5 fermions (4 up, 1 down) with Coulomb, linear and harmonic forces in 3D

In the 3D continuum (ħ = 1), 5 fermions (4 up, 1 down) have H = Σ pᵢ²/2 + Σ (−2/rᵢⱼ + rᵢⱼ + rᵢⱼ²/4), with 10 pairs. Bound the lowest energy E at zero total momentum.

Final and intermediate bounds are rounded outwards (lower ones down, upper ones up), with their coefficients rounded in the safe direction. Gaps come from the printed numbers.

1. Hall and Post's identity. At zero total momentum Σ pᵢ² = Σ (pᵢ − pⱼ)²/5, so H is 2/5 of a sum over pairs of h = −∇² − 5/r + 5r/2 + 5r²/8. Total spin at least 3/2 makes at least 3·5·3/8 + 15/8 = 15/2 of the 10 pairs triplets on average, and those are odd in r. Odd levels lie higher, so that least number is the worst case.

2. A Coulomb envelope. Positive powers of r are convex in 1/r, so they lie above their tangents, and −∇² − g/r ≥ −g²/(2ℓ + 2)² at angular momentum ℓ.
Touching at r = 0.4, h ≥ −∇² + 2.3 − 5.48/r ≥ 2.3 − 5.48²/4 ≥ −5.208 for even pairs.
Touching at r = 1, h ≥ −∇² + 6.875 − 8.75/r ≥ 6.875 − 8.75²/16 ≥ 2.089 for odd pairs.
So E ≥ (−5.208) + 3·2.089 ≥ 1.05.

3. Local energies. If φu > 0 and Q = r(h − ε)(φu)/φ ≥ 0, then h ≥ ε at that angular momentum, by Barta's inequality. The polynomial u is the series solution of Q = 0, cut off and rounded down.
Even pairs are lowest at ℓ = 0.
ε = −4.69, φ = exp(−3r − 0.19r²): Q = −ru″ − (2 − 6r − 0.76r²)u′ + (1 − 3.17r + 0.22r² + 0.4806r³)u.
Then u = 1 + 0.5r gives Q ≥ 0.33r − 0.985r² + 0.590r³ + 0.240r⁴ ≥ r(r − 0.61)²(0.882 + 0.240r), term by term.
ε = −4.633, φ = exp(−2.8r − 0.31r²): Q = −ru″ − (2 − 5.6r − 1.24r²)u′ + (0.6 − 1.347r − 0.972r² + 0.2406r³)u.
Then u = 1 + 0.3r + 0.0855r² gives Q ≥ 0.0048r² + 0.04587r³ − 0.01093r⁴ + 0.02057r⁵ ≥ 0, as 0.01093² ≤ 4·0.04587·0.02057.
Odd pairs are lowest at ℓ = 1.
ε = 2.81, φ = r·exp(−1.8r − 0.31r²): Q = −ru″ − (4 − 3.6r − 1.24r²)u′ + (2.2 − 2.95r + 0.268r² + 0.2406r³)u.
Then u = 1 + 0.55r gives Q ≥ 0.24r − 0.6725r² + 0.388r³ + 0.1323r⁴ ≥ r(r − 0.651)²(0.5602 + 0.1323r), term by term.
ε = 2.92, φ = r·exp(−2.2r − 0.31r²): Q = −ru″ − (4 − 4.4r − 1.24r²)u′ + (3.8 − 4.66r − 0.228r² + 0.2406r³)u.
Then u = 1 + 0.95r + 0.313r² gives Q ≥ 0.4668r² − 0.6584r³ + 0.1572r⁴ + 0.07530r⁵ ≥ r²(r − 1.15)²(0.3303 + 0.07530r), term by term.
The first polynomials give E ≥ (−4.69) + 3·2.81 = 3.74, and the last E ≥ (−4.633) + 3·2.92 ≥ 4.12.

4. A trial state. Fill the unit oscillator's orbitals, labelled by Cartesian quanta: (0,0,0) (1,0,0) (0,1,0) (0,0,1) for spin up; (0,0,0) for spin down. The pair distribution follows from the form factors ⟨a|e^(ik·r)|b⟩, quoted without e^(−x/2), where x = k²/2. Each mode contributes the Laguerre polynomial Lₙ(y) on the diagonal, and the squared modulus (m!/n!)y^(n−m)[Lₘ^(n−m)(y)]² between m < n quanta, with y half the square of that component of k. The squared form factors between different orbitals average to x/3 for (0,0,0)(1,0,0), (0,0,0)(0,1,0), (0,0,0)(0,0,1); x²/15 for (1,0,0)(0,1,0), (1,0,0)(0,0,1), (0,1,0)(0,0,1).
Averaged over directions, the square of the diagonal form factors' sum is 25 − 10x + x².
Exchange removes the sum of all squared moduli, 4 + x² (spin up) and 1 (spin down).
Halving the rest, Σ⟨e^(ik·rᵢⱼ)⟩ = (10 − 5x)e^(−x). By Fourier transformation, xʲe^(−x) adds to ⟨rˢ⟩ the Gaussian's value times (−s/2)(1 − s/2)…(j − 1 − s/2).
In Σ⟨1/rᵢⱼ⟩ the powers of x count as 1, 1/2 times √(2/π), which gives (10 − 5/2)·√(2/π) ≥ 5.9841.
In Σ⟨rᵢⱼ⟩ the powers of x count as 1, −1/2 times 2√(2/π), which gives (10 + 5/2)·2√(2/π) ≤ 19.948.
In Σ⟨rᵢⱼ²⟩ the powers of x count as 1, −1 times 3, which gives (10 + 5)·3 = 45.
No particle can lose a quantum, so the centre of mass is in its ground state, and the relative motion has the oscillator energy 3 + 6 = 9, half of it kinetic.

5. The upper bound. Stretching that state by t gives ⟨H⟩ ≤ 9/(2t²) − 11.968/t + 19.948t + 45t²/4. At t = 0.48, E ≤ 6.77.

Result: 4.12 ≤ E ≤ 6.77. Relative to the trial state's kinetic energy, (9/2)/0.48² ≈ 19.5, the gaps are 29.3% (Coulomb envelope), 15.5% (first polynomial) and 13.6% (last polynomial). The pair's numerical solution, which guided each ε, would give 4.27 (uncertified).

Second case. 5 fermions (4 up, 1 down) have H = Σ pᵢ²/2 + Σ (1/rᵢⱼ + 2rᵢⱼ + rᵢⱼ²/2), with 10 pairs.

1. Hall and Post's identity. At zero total momentum Σ pᵢ² = Σ (pᵢ − pⱼ)²/5, so H is 2/5 of a sum over pairs of h = −∇² + 5/(2r) + 5r + 5r²/4. Total spin at least 3/2 makes at least 3·5·3/8 + 15/8 = 15/2 of the 10 pairs triplets on average, and those are odd in r.

2. A Coulomb envelope.
Touching at r = 0.83, h ≥ −∇² + 10.883375 − 2.3739675/r ≥ 10.883375 − 2.3739675²/4 ≥ 9.4744 for even pairs.
Touching at r = 1.1, h ≥ −∇² + 15.5375 − 6.8775/r ≥ 15.5375 − 6.8775²/16 ≥ 12.5812 for odd pairs.
So E ≥ 9.4744 + 3·12.5812 = 47.218.

3. Local energies.
Even pairs are lowest at ℓ = 0.
ε = 10.9, φ = exp(−1.1r − 0.44r²): Q = −ru″ − (2 − 2.2r − 1.76r²)u′ + (4.7 − 9.47r + 3.064r² + 0.4756r³)u.
Then u = 1 + 2.3r gives Q ≥ 0.1 + 6.4r − 14.7r² + 7.52r³ + 1.09r⁴ ≥ r(r − 0.8283)²(9.3256 + 1.09r), term by term.
ε = 11.24, φ = exp(−1.7r − 0.44r²): Q = −ru″ − (2 − 3.4r − 1.76r²)u′ + (5.9 − 11.49r + 2.008r² + 0.4756r³)u.
Then u = 1 + 2.95r + 2.65r² gives Q ≥ 0.045r + 6.959r² − 14.73r³ + 6.724r⁴ + 1.260r⁵ ≥ r²(r − 0.88)²(8.94 + 1.260r), term by term.
ε = 11.38, φ = exp(−2.2r − 0.44r²): Q = −ru″ − (2 − 4.4r − 1.76r²)u′ + (6.9 − 13.58r + 1.128r² + 0.4756r³)u.
Then u = 1 + 3.45r + 4.23r² + 2.23r³ gives Q ≥ 0.025r + 6.636r³ − 12.10r⁴ + 4.527r⁵ + 1.060r⁶ ≥ r³(r − 0.992)²(6.630 + 1.060r), term by term.
Odd pairs are lowest at ℓ = 1.
ε = 13.8, φ = r·exp(−1.3r − 0.44r²): Q = −ru″ − (4 − 2.6r − 1.76r²)u′ + (7.7 − 11.09r + 2.712r² + 0.4756r³)u.
Then u = 1 + 1.92r gives Q ≥ 0.02 + 8.686r − 15.21r² + 5.682r³ + 0.9131r⁴ ≥ r(r − 1.066)²(7.6287 + 0.9131r), term by term.
ε = 14.03, φ = r·exp(−1.9r − 0.44r²): Q = −ru″ − (4 − 3.8r − 1.76r²)u′ + (10.1 − 13.24r + 1.656r² + 0.4756r³)u.
Then u = 1 + 2.52r + 2.17r² gives Q ≥ 0.02 + 0.088r + 11.13r² − 16.45r³ + 4.792r⁴ + 1.032r⁵ ≥ r²(r − 1.23)²(7.330 + 1.032r), term by term.
ε = 14.13, φ = r·exp(−2.2r − 0.44r²): Q = −ru″ − (4 − 4.4r − 1.76r²)u′ + (11.3 − 14.57r + 1.128r² + 0.4756r³)u.
Then u = 1 + 2.825r + 2.978r² + 1.377r³ gives Q ≥ 0.0025r + 0.01155r² + 4.4918r³ − 8.0896r⁴ + 2.9695r⁵ + 0.65490r⁶ ≥ r³(r − 1.02)²(4.305 + 0.65490r), term by term.
The first polynomials give E ≥ 10.9 + 3·13.8 = 52.3, and the last E ≥ 11.38 + 3·14.13 = 53.77.

4. A trial state. Fill the unit oscillator's orbitals, labelled by Cartesian quanta: (0,0,0) (1,0,0) (0,1,0) (0,0,1) for spin up; (0,0,0) for spin down. The squared form factors between different orbitals average to x/3 for (0,0,0)(1,0,0), (0,0,0)(0,1,0), (0,0,0)(0,0,1); x²/15 for (1,0,0)(0,1,0), (1,0,0)(0,0,1), (0,1,0)(0,0,1).
Averaged over directions, the square of the diagonal form factors' sum is 25 − 10x + x².
Exchange removes the sum of all squared moduli, 4 + x² (spin up) and 1 (spin down).
Halving the rest, Σ⟨e^(ik·rᵢⱼ)⟩ = (10 − 5x)e^(−x).
In Σ⟨1/rᵢⱼ⟩ the powers of x count as 1, 1/2 times √(2/π), which gives (10 − 5/2)·√(2/π) ≤ 5.9842.
In Σ⟨rᵢⱼ⟩ the powers of x count as 1, −1/2 times 2√(2/π), which gives (10 + 5/2)·2√(2/π) ≤ 19.948.
In Σ⟨rᵢⱼ²⟩ the powers of x count as 1, −1 times 3, which gives (10 + 5)·3 = 45.
No particle can lose a quantum, so the centre of mass is in its ground state, and the relative motion has the oscillator energy 3 + 6 = 9, half of it kinetic.

5. The upper bound. Stretching that state by t gives ⟨H⟩ ≤ 9/(2t²) + 5.9842/t + 39.896t + 45t²/2. At t = 0.574, E ≤ 54.398.

Result: 53.77 ≤ E ≤ 54.398. Relative to the trial state's kinetic energy, (9/2)/0.574² ≈ 13.7, the gaps are 52.4% (Coulomb envelope), 15.3% (first polynomial) and 4.6% (last polynomial). The pair's numerical solution would give 54.297 (uncertified).